Zero-energy scattering off a soft barrier

(a) In three dimensions H = −∇² + V (ħ²/2m = 1), with V = 20r for r < 1 and V = 0 beyond. The regular zero-energy solution with ℓ = 1 has the radial part r(1 − a/r³) outside. Enclose a.
(b) The regular zero-energy solution with ℓ = 2 has the radial part r²(1 − a/r⁵) outside. The rest is as in (a).

Bounds are rounded outwards (lower ones down, upper ones up). Gaps and percentages come from the rounded numbers as printed.

(a) Write that part as rf. Then f + Kf = 1, where K takes each rⁿ in Vf to ((n + 5)/3 − rⁿ⁺²)/((n + 2)(n + 5)). K is positive for the product (f, g) = (1/3)∫Vfg r⁴dr, and a = (1, (1 + K)⁻¹1). The Born terms are mₖ = (1, Kᵏ1).

m₀ = (1, 1) = 10/9. As K ≥ 0, a ≤ 10/9 < 1.111112.

K1 = 20/9 − 10r³/9, so m₁ = (1, K1) = 200/81 − 200/243 = 400/243. Schwinger's a ≥ 2(1, g) − (g, (1 + K)g) with constant g gives a ≥ m₀²/(m₀ + m₁) = (10/9)²/(670/243) = 30/67 > 0.447761.

m₂ = (K1, K1) = 4000/729 − 8000/2187 + 500/729 = 5500/2187. The same step on m₀ − a = (1, K(1 + K)⁻¹1) gives a ≤ m₀ − m₁²/(m₁ + m₂) = 10/9 − (400/243)²/(9100/2187) = 1130/2457 < 0.459911.

K²1 = 100/27 − 200r³/81 + 100r⁶/243, so m₃ = (K1, K²1) = 20000/2187 − 140000/19683 + 40000/19683 − 4000/19683 = 76000/19683. With g spanned by 1 and K1, the matrix of 1 + K is M = [[670/243, 9100/2187], [9100/2187, 125500/19683]], and b = (m₀, m₁) gives a ≥ b·M⁻¹b = 30/67 + (−500/16281)²/(42500/439587) = 70/153 > 0.457516.

So 0.457516 ≤ a ≤ 0.459911, a gap of 0.52% of a itself. Numerically (uncertified) a ≈ 0.4575729. On the same scale the lower bounds 0.447761 and 0.457516 miss it by 2.1% and 0.012%, and the upper bounds 1.111112 and 0.459911 by 143% and 0.51%. The partial sums of the Born series Σ(−1)ᵏmₖ are 1.11, −0.535, 1.98 and −1.88, and it diverges, since its terms have begun to grow.

(b) Write that part as r²f. Then f + Kf = 1, where K takes each rⁿ in Vf to ((n + 7)/5 − rⁿ⁺²)/((n + 2)(n + 7)). K is positive for the product (f, g) = (1/5)∫Vfg r⁶dr, and a = (1, (1 + K)⁻¹1).

m₀ = (1, 1) = 1/2. As K ≥ 0, a ≤ 1/2 = 0.5.

K1 = 4/3 − 5r³/6, so m₁ = (1, K1) = 2/3 − 10/33 = 4/11. Schwinger's a ≥ 2(1, g) − (g, (1 + K)g) with constant g gives a ≥ m₀²/(m₀ + m₁) = (1/2)²/(19/22) = 11/38 > 0.2894736.

m₂ = (K1, K1) = 8/9 − 80/99 + 25/126 = 43/154. The same step on m₀ − a = (1, K(1 + K)⁻¹1) gives a ≤ m₀ − m₁²/(m₁ + m₂) = 1/2 − (4/11)²/(9/14) = 641/2178 < 0.2943068.

K²1 = 11/9 − 10r³/9 + 25r⁶/99, so m₃ = (K1, K²1) = 22/27 − 10/11 + 250/693 − 250/5049 = 284/1309. With g spanned by 1 and K1, the matrix of 1 + K is M = [[19/22, 9/14], [9/14, 1299/2618]], and b = (m₀, m₁) gives a ≥ b·M⁻¹b = 11/38 + (−25/2926)²/(3075/174097) = 1589/5412 > 0.2936067.

m₄ = (K²1, K²1) = 121/162 − 80/81 + 100/189 − 2000/15147 + 125/9801 = 4869/28798. Now the matrix of K + K² is M = [[9/14, 1299/2618], [1299/2618, 11117/28798]], and b = (m₁, m₂) gives a ≤ m₀ − b·M⁻¹b = 1/2 − [224/1089 + (−125/86394)²/(750/244783)] < 0.2936235.

So 0.2936067 ≤ a ≤ 0.2936235, a gap of 0.0057% of a itself. Numerically (uncertified) a ≈ 0.29362236. On the same scale the lower bounds 0.2894736 and 0.2936067 miss it by 1.4% and 0.0053%, and the upper bounds 0.5000000, 0.2943068 and 0.2936235 by 70%, 0.23% and 0.00039%. The partial sums of the Born series Σ(−1)ᵏmₖ are 0.500, 0.136, 0.416, 0.199 and 0.368.